Is there a complete gap above band 1 of a hexagonal lattice with plane group p3m1?

An atom in the infinite continuum has H = −∇² + V with

V = −0.8 [cos(2x − y) + cos(x − 2y) + cos(x + y)] − 0.6 [sin 2x − sin 2y − sin(2x − 2y)].

The coordinates are the phases bᵢ·r of the cell's reciprocal basis, so ∇² = ∂x² + ∂x∂y + ∂y², with energies in units of ħ²b₁²/2m. Reciprocal vectors G = (h, j) have integer entries, and |G|² = h² + hj + j². Bound Δ = min E₂(k) − max E₁(k), over the whole Brillouin zone of the primitive cell.

Bounds are rounded outwards (lower ones down, upper ones up), and squared distances are rounded up. Percentages and bounds on Δ come from the printed numbers, unless marked “before rounding” or “by slope”.

Term by term V ≥ −(0.8×3 + 0.6×3) = −4.2, and subdividing the cell proves V ≥ v = −3.96.

Symmetry and time reversal leave 1/12 of the zone, a triangle with corners Γ = (0, 0), M = (1/2, 0) and K = (1/3, 1/3), where |k|² ≤ 1/3. Plane waves up to a cutoff give upper bounds. On the rest H(k) ≥ d(G) = (|G| − |k|max)² − 3.96. If every d exceeds −0.1, subtracting Σ V|G⟩⟨G|V/(d + 0.1) over them (Schur) gives a lower matrix, whose levels below −0.1 are lower bounds at every k. Where a coarse search puts the edges, the two matrices give:

G² up to | waves | least d | E₁ at K | E₂ at Γ
3 | 13 | (√4 − 0.577)² − 3.96 ≈ −1.9 | ≤ −0.357, no lower bound | ≤ −0.081, no lower bound
4 | 19 | (√7 − 0.577)² − 3.96 ≈ 0.3 | [−3.649, −0.588] | [−0.740, −0.156]
13 | 55 | (√16 − 0.577)² − 3.96 ≈ 7.8 | [−0.8094, −0.8010] | [−0.2552, −0.2534]
27 | 97 | (√28 − 0.577)² − 3.96 ≈ 18.3 | [−0.80631, −0.80618] | [−0.254334, −0.254326]

With 97 waves, the symmetry points and corners show that Δ ≤ −0.254 + 0.807 = 0.553:

k | levels for V = 0 | E₁ | E₂
Γ | 0, 1 (×6) | [−0.819, −0.818] | [−0.255, −0.254]
M | 1/4 (×2) | [−0.808, −0.807] | [−0.237, −0.236]
K | 1/3 (×3) | [−0.807, −0.806] | [−0.231, −0.230]

In between, use that H(k) − |k|² is affine in k. Cut the domain into six cells and freeze the lowest state of each centre. Its energy is at least E₁ and convex in k, so the corners prove E₁ ≤ −0.777, as the worst cell keeps the better bound that the same test gave on a larger cell, from which it was cut:

corners | top Ritz value there | bound kept from a larger cell
Γ, (1/4, 0), (1/6, 1/6) | −0.790, −0.804, −0.796 | –
(1/6, 1/6), (1/3, 1/12), K | −0.794, −0.799, −0.774 | −0.777 on (1/6, 1/6), M, K
(1/4, 0), (1/3, 1/12), (1/6, 1/6) | −0.806, −0.801, −0.805 | –
(1/4, 0), M, (1/3, 1/12) | −0.796, −0.789, −0.806 | –
(1/3, 1/12), (5/12, 1/6), K | −0.792, −0.804, −0.789 | –
(1/3, 1/12), M, (5/12, 1/6) | −0.801, −0.800, −0.799 | –

For E₂, cut the domain afresh, and in each cell add to the lower matrix a large multiple of the projector on the centre's lowest state. That has rank one, so the least eigenvalue μ is still at most E₂. For any point c, μ − |k − c|² is concave in k, so its least value at the corners bounds the whole cell. With rounded entries this gives E₂ ≥ −0.266:

corners | μ there | c | squared distance to c | least difference
Γ, (1/8, 0), (1/12, 1/12) | −0.255, −0.253, −0.253 | (0.04, 0.04) | 0.005, 0.006, 0.006 | −0.260
(1/12, 1/12), (1/4, 0), (1/6, 1/6) | −0.253, −0.248, −0.246 | (0.15, 0.08) | 0.005, 0.009, 0.010 | −0.258
(1/8, 0), (1/4, 0), (1/12, 1/12) | −0.253, −0.248, −0.252 | (0.15, 0.03) | 0.003, 0.008, 0.004 | −0.256
(1/6, 1/6), (1/3, 1/12), K | −0.247, −0.240, −0.233 | (0.24, 0.24) | 0.017, 0.019, 0.027 | −0.264
(1/4, 0), M, (1/6, 1/6) | −0.248, −0.241, −0.246 | (0.32, 0.08) | 0.017, 0.025, 0.018 | −0.266
(1/3, 1/12), M, K | −0.241, −0.238, −0.233 | (0.4, 0.16) | 0.016, 0.020, 0.023 | −0.258

Conversely, E₁ ≥ −0.80631 at K and E₂ ≤ −0.254326 at Γ, so Δ ≤ 0.551984. The slack is the distance to that, as a share of its size. Now bisect the worst cell repeatedly, each half keeping its parent's bound if that is better. Here the corner values and distances aren't rounded. For comparison, the last column uses only that √(E + 3.96) has slope at most 1 in k, with at least as many cells.

cells | max E₁ ≤ | min E₂ ≥ | Δ ≥ | slack | time | Δ ≥, by slope
1 + 1 | −0.699 | −0.330 | 0.369 | 33% | 18 ms | −2.002
6 + 6 | −0.777 | −0.264 | 0.513 | 7.1% | 0.1 s | −0.664
24 + 24 | −0.8018 | −0.2544 | 0.5474 | 0.83% | 0.6 s | −0.053
100 + 24 | −0.80593 | −0.25440 | 0.55153 | 0.082% | 1.2 s | 0.260
400 + 24 | −0.80618 | −0.25440 | 0.55178 | 0.037% | 3.1 s | 0.417

So 0.55178 ≤ Δ ≤ 0.551984, and the gap is complete. Before rounding, the cutoff's uncertainty in the two levels behind the upper bound makes up 67% of this interval. Discarding the cells whose bounds rule them out puts the minimum within 0.15 of Γ, up to symmetry.

The same proof at other depths gives:

V scaled by | max E₁ | min E₂ | Δ
0.25 | [0.267, 0.268] | [0.224, 0.226] | [−0.044, −0.041]
0.5 | [0.043, 0.044] | [0.143, 0.144] | [0.099, 0.101]
0.75 | [−0.330, −0.328] | [−0.013, −0.012] | [0.315, 0.318]
1 | [−0.80631, −0.80618] | [−0.25440, −0.254326] | [0.55178, 0.551984]

The gap opens between 0.25 and 0.5 times this depth.